A vacancy with 18 nuclei, in a field

An electron spin 1/2 has H = 200 Sᶻ + Σ A S·I (model values, MHz) with 6 × ¹⁴N (I = 1, A = 30), 3 × ¹¹B (I = 3/2, A = 12), 6 × ¹¹B (I = 3/2, A = 10) and 3 × ¹⁴N (I = 1, A = 3). Bound the lowest energy E at M = Sᶻ + Σ Iᶻ = −9, 0 and 11.

Bounds are rounded outwards (lower ones down, upper ones up), and the pieces' minima and the coefficients in Hψ/ψ are rounded down. Gains and percentages come from the printed bounds.

A star of bonds has no sign problem, so by Perron–Frobenius each group's total spin K is maximal in the lowest state, K = (6, 9/2, 9, 3). Give each a piece A S·K + βSᶻ − μm, with m = Sᶻ + Kᶻ. These sum to H − μM if Σβ = 200 + 3μ, and then E ≥ μM + the sum of their minima. Their lower Breit–Rabi levels are −A/4 − μm − ½√(A²(K+½)² + 2Aβm + β²), or AK/2 ± β/2 − μm in the stretched states m = ±(K+½). With μ = 0, β = (112, 48, 28, 12) gives E ≥ −155.427 − 54.265 − 62.852 − 11.170 = −283.714 at every M.

Barta's bound is E ≥ min Hψ/ψ for any ψ > 0, with the off-diagonal elements made negative. View a group as 2K qubits with n up, and take ψ = Π zⁿ. To the diagonal energy, flip-flops add −Σ|A|z(2K − n)/2 with the electron up, and −Σ|A|n/(2z) with it down.

M = −9. The basis state Sᶻ = −1/2, Kᶻ = (6, −5/2, −9, −3) gives E ≤ −(200 + 30×6 − 12×5/2 − 10×9 − 3×3)/2 = −125.5. With μ = −4.5 the minima are:
  A = 30, β = 61.5, at m = 1/2: −7.5 + 2.25 − ½√(195² + 1845 + 61.5²) ≥ −109.716
  A = 12, β = 40, at m = −2: −3 − 9 − ½√(60² − 1920 + 40²) ≥ −40.636
  A = 10, β = 76, at m = −11/2: −2.5 − 24.75 − ½√(95² − 8360 + 76²) ≥ −67.378
  A = 3, β = 9, at m = −7/2 (stretched): 4.5 − 4.5 − 15.75 ≥ −15.750
So E ≥ −109.716 − 40.636 − 67.378 − 15.750 + 40.5 = −192.98. With z = (1.27, 0.453, 0.351, 1), Hψ/ψ is at least:
  electron up, Σn = 13: −360.152 + 34.05n₁ + 8.718n₂ + 6.755n₃ + 3n₄, least at (0, 0, 7, 6): −294.867
  electron down, Σn = 14: 66.5 − 26.812n₁ − 19.246n₂ − 19.246n₃ − 3n₄, least at (12, 2, 0, 0): −293.736
So E ≥ −294.867 by Barta. Diagonalizing 976 states certifies [−179.135, −179.134], with ⟨Kᶻ⟩ ≈ (0.72, −1.84, −4.83, −2.86).

M = 0. The basis state Sᶻ = −1/2, Kᶻ = (6, 9/2, −7, −3) gives E ≤ −(200 + 30×6 + 12×9/2 − 10×7 − 3×3)/2 = −177.5. With μ = −3.4 the minima are:
  A = 30, β = 51, at m = 7/2: −7.5 + 11.9 − ½√(195² + 10710 + 51²) ≥ −108.888
  A = 12, β = 44, at m = 0: −3 − ½√(60² + 44²) ≥ −40.203
  A = 10, β = 82, at m = −1/2: −2.5 − 1.7 − ½√(95² − 820 + 82²) ≥ −65.293
  A = 3, β = 12.8, at m = −7/2 (stretched): 4.5 − 6.4 − 11.9 ≥ −13.800
So E ≥ −108.888 − 40.203 − 65.293 − 13.800 = −228.184. With z = (1.5, 1.5, 1.5, 1), Hψ/ψ is at least:
  electron up, Σn = 22: −561.5 + 37.5n₁ + 15n₂ + 12.5n₃ + 3n₄, least at (0, 0, 16, 6): −343.5
  electron down, Σn = 23: 66.5 − 25n₁ − 10n₂ − 8.334n₃ − 3n₄, least at (12, 9, 2, 0): −340.168
So E ≥ −343.5 by Barta. Diagonalizing 1710 states certifies [−215.893, −215.892], with ⟨Kᶻ⟩ ≈ (3.23, 0.49, −0.61, −2.78).

M = 11. The basis state Sᶻ = −1/2, Kᶻ = (6, 9/2, 4, −3) gives E ≤ −(200 + 30×6 + 12×9/2 + 10×4 − 3×3)/2 = −232.5. With μ = −2.8 the minima are:
  A = 30, β = 43, at m = 11/2: −7.5 + 15.4 − ½√(195² + 14190 + 43²) ≥ −108.359
  A = 12, β = 42, at m = 3: −3 + 8.4 − ½√(60² + 3024 + 42²) ≥ −40.394
  A = 10, β = 89.6, at m = 9/2: −2.5 + 12.6 − ½√(95² + 8064 + 89.6²) ≥ −69.142
  A = 3, β = 17, at m = −7/2 (stretched): 4.5 − 8.5 − 9.8 ≥ −13.800
So E ≥ −108.359 − 40.394 − 69.142 − 13.800 − 30.8 = −262.495. With z = (2.3, 7.2, 8.9, 1), Hψ/ψ is at least:
  electron up, Σn = 33: −1679.3 + 49.5n₁ + 49.2n₂ + 49.5n₃ + 3n₄, least at (12, 9, 6, 6): −327.5
  electron down, Σn = 34: 66.5 − 21.522n₁ − 6.834n₂ − 5.562n₃ − 3n₄, least at (12, 9, 13, 0): −325.576
So E ≥ −327.5 by Barta. Diagonalizing 714 states certifies [−250.844, −250.843], with ⟨Kᶻ⟩ ≈ (5.23, 3.28, 5.70, −2.77).

Each bound's distance from the upper end of E's enclosure, relative to that end's gain below the basis state. The last two bounds optimize a log ψ that is quadratic in the n's:
M | gain | pieces | Barta | quadratic, lower | quadratic, upper
−9 | 53.634 | 26% | 216% | −180.70 (2.9%) | −179.127 (0.013%)
0 | 38.392 | 32% | 332% | −220.67 (12%) | −215.863 (0.076%)
11 | 18.343 | 64% | 418% | −257.37 (36%) | −250.779 (0.35%)